Entropy of multiple bonds with restricted valence on the square lattice

Each edge of the infinite square lattice has a bond order from 0 to 2, and the four orders at a vertex must sum to 0, 1 or 4. All such assignments have weight 1. Bound κ = lim Z^(1/N), where Z sums these weights on a rectangle of N vertices, with the outgoing edges free. The entropy per vertex is ln κ.

Bounds are rounded outwards (lower ones down, upper ones up), and the gaps between them come from the printed numbers.

Let λₙ and μₙ be the growth factors of Z per row on an open strip and on a cylinder, with rows of n vertices. Building Z column by column instead uses a matrix S that is symmetric, because the weights are mirror symmetric. Rayleigh's principle for S, with half of a strip as trial vector, gives κ^(n−m) ≥ λₙ/λₘ for even m < n, and tr Sⁿ gives κⁿ ≤ μₙ for even n (Calkin–Wilf).

Each growth factor is the top eigenvalue of a transfer matrix T, in which a row stands for the n edges that lead to the next. Rows equivalent under spatial symmetry form one class. Entry (i, j) sums the weights of all rows of class j that can follow one of class i. Rows that are forbidden, or that nothing can follow, are left out.

With no vertices a row is one free edge, so λ₀ = 3.
Strip of 1, on 0, 1, 2: T = [4 3 3; 3 3 2; 3 2 1] has the characteristic factor x³ − 8x² − 3x + 4, so λ₁ ≈ 8.3033.
Strip of 2, on 00, 01, 02, 11, 12, 22: T = [6 8 8 3 6 3; 4 7 6 3 5 2; 4 6 5 2 3 1; 3 6 4 3 4 2; 3 5 3 2 3 1; 3 4 2 2 2 1] maps (47, 37, 30, 30, 24, 20) to (1112, 877, 712, 709, 568, 477), so 709/30 ≤ λ₂ ≤ 477/20. Numerically, λ₂ ≈ 23.694.
Cylinder of 2, joined both ways round, on 00, 01, 02, 11, 12, 22: T = [4 2 0 3 0 3; 1 3 2 0 3 0; 0 2 4 0 1 0; 3 0 0 3 0 2; 0 3 1 0 2 0; 3 0 0 2 0 1] maps (39, 13, 7, 29, 7, 23) to (338, 113, 61, 250, 60, 198), so 60/7 ≤ μ₂ ≤ 61/7. Numerically, μ₂ ≈ 8.6478.
Strip of 3, on 000, 001, 002, 010, 011, 012, 020, 021, 022, 101, 102, 111, 112, 121, 122, 202, 212, 222: T = [9 12 12 6 8 8 5 8 8 4 8 3 6 3 6 4 3 3; 6 10 9 4 7 6 4 7 5 4 7 3 5 3 5 3 2 2; 6 9 7 4 6 5 4 5 4 3 5 2 3 2 3 2 1 1; 6 8 8 5 8 8 4 6 6 3 6 3 6 2 4 3 3 2; 4 7 6 4 7 5 3 5 5 3 5 3 5 2 4 2 2 2; 4 6 5 4 5 4 3 5 3 2 3 2 3 2 3 1 1 1; 5 8 8 4 6 6 4 4 4 3 6 2 4 1 2 3 2 1; 4 7 5 3 5 5 2 3 3 3 5 2 4 1 2 2 2 1; 4 5 4 3 5 3 2 3 3 2 3 2 3 1 2 1 1 1; 4 8 6 3 6 4 3 6 4 4 6 3 4 3 4 3 1 1; 4 7 5 3 5 3 3 5 3 3 5 2 2 2 2 2 1 0; 3 6 4 3 6 4 2 4 4 3 4 3 4 2 4 1 1 2; 3 5 3 3 5 3 2 4 3 2 2 2 2 2 3 1 0 1; 3 6 4 2 4 4 1 2 2 3 4 2 4 1 2 1 2 1; 3 5 3 2 4 3 1 2 2 2 2 2 3 1 2 0 1 1; 4 6 4 3 4 2 3 4 2 3 4 1 2 1 0 1 1 0; 3 4 2 3 4 2 2 4 2 1 2 1 0 2 2 1 0 0; 3 4 2 2 4 2 1 2 2 1 0 2 2 1 2 0 0 1] maps (47, 37, 30, 36, 29, 23, 30, 24, 20, 29, 24, 24, 19, 19, 16, 20, 15, 13) to (3172, 2499, 2044, 2448, 1971, 1580, 2032, 1622, 1341, 1969, 1607, 1587, 1265, 1302, 1081, 1325, 1006, 880), so 1587/24 ≤ λ₃ ≤ 1580/23. Numerically, λ₃ ≈ 67.610.
Cylinder of 3, on 000, 001, 002, 011, 012, 022, 111, 112, 122, 222: T = [5 6 3 6 6 6 1 3 3 1; 2 5 4 3 8 3 1 2 3 0; 1 4 6 3 6 1 0 3 0 1; 2 3 3 4 4 3 1 3 1 1; 1 4 3 2 5 1 1 1 2 0; 2 3 1 3 2 3 1 1 1 0; 1 3 0 3 6 3 1 0 3 0; 1 2 3 3 2 1 0 3 0 1; 1 3 0 1 4 1 1 0 2 0; 1 0 3 3 0 0 0 3 0 1] maps (39, 29, 24, 23, 19, 17, 18, 15, 12, 10) to (904, 675, 554, 541, 442, 392, 414, 348, 284, 235), so 414/18 ≤ μ₃ ≤ 284/12. Numerically, μ₃ ≈ 23.256.

Each eigenvalue lies between a Rayleigh quotient and the largest ratio (Tv)ᵢ/vᵢ of a positive vector (Collatz–Wielandt), and what follows uses those enclosures unrounded, or the exact values. The table takes the best m, and gives the least gap so far in ln κ over the entropy, Δ ≈ 1.05 per vertex.
n | m | κ ≥ | κ ≤ | gap/Δ | time
1 | 0 | 2.7677 | – | – | <0.01 s
2 | 0 | 2.8103 | 2.9408 | 4.3% | <0.01 s
3 | 2 | 2.8535 | – | 2.9% | <0.01 s
4 | 2 | 2.85369 | 2.85401 | 0.011% | <0.01 s
5 | 4 | 2.85387 | – | 0.0047% | <0.01 s
6 | 4 | 2.8538754 | 2.8538770 | 5.3×10⁻⁵% | 0.01 s
7 | 6 | 2.85387650 | – | 1.7×10⁻⁵% | <0.01 s
8 | 6 | 2.853876510 | 2.853876521 | 3.7×10⁻⁷% | 0.1 s

The trial vector may also weight the states 0, 1, 2 along each side of the strip: (6, 5, 4) lifts √(λ₂/λ₀) from 2.8103 to 2.8526, and (5, 4, 3) lifts √(λ₄/λ₂) from 2.8536986 to 2.8538722.

Altogether 1.0486782490 ≤ ln κ ≤ 1.0486782529. With activities exp(∓0.0002/2) for state 2, μ₈ gives κ ≤ 2.853757355 and κ ≤ 2.853995699. By convexity, with κ ≥ 2.853876510, its share ρ of the edges obeys 0.208764 ≤ ρ ≤ 0.208816.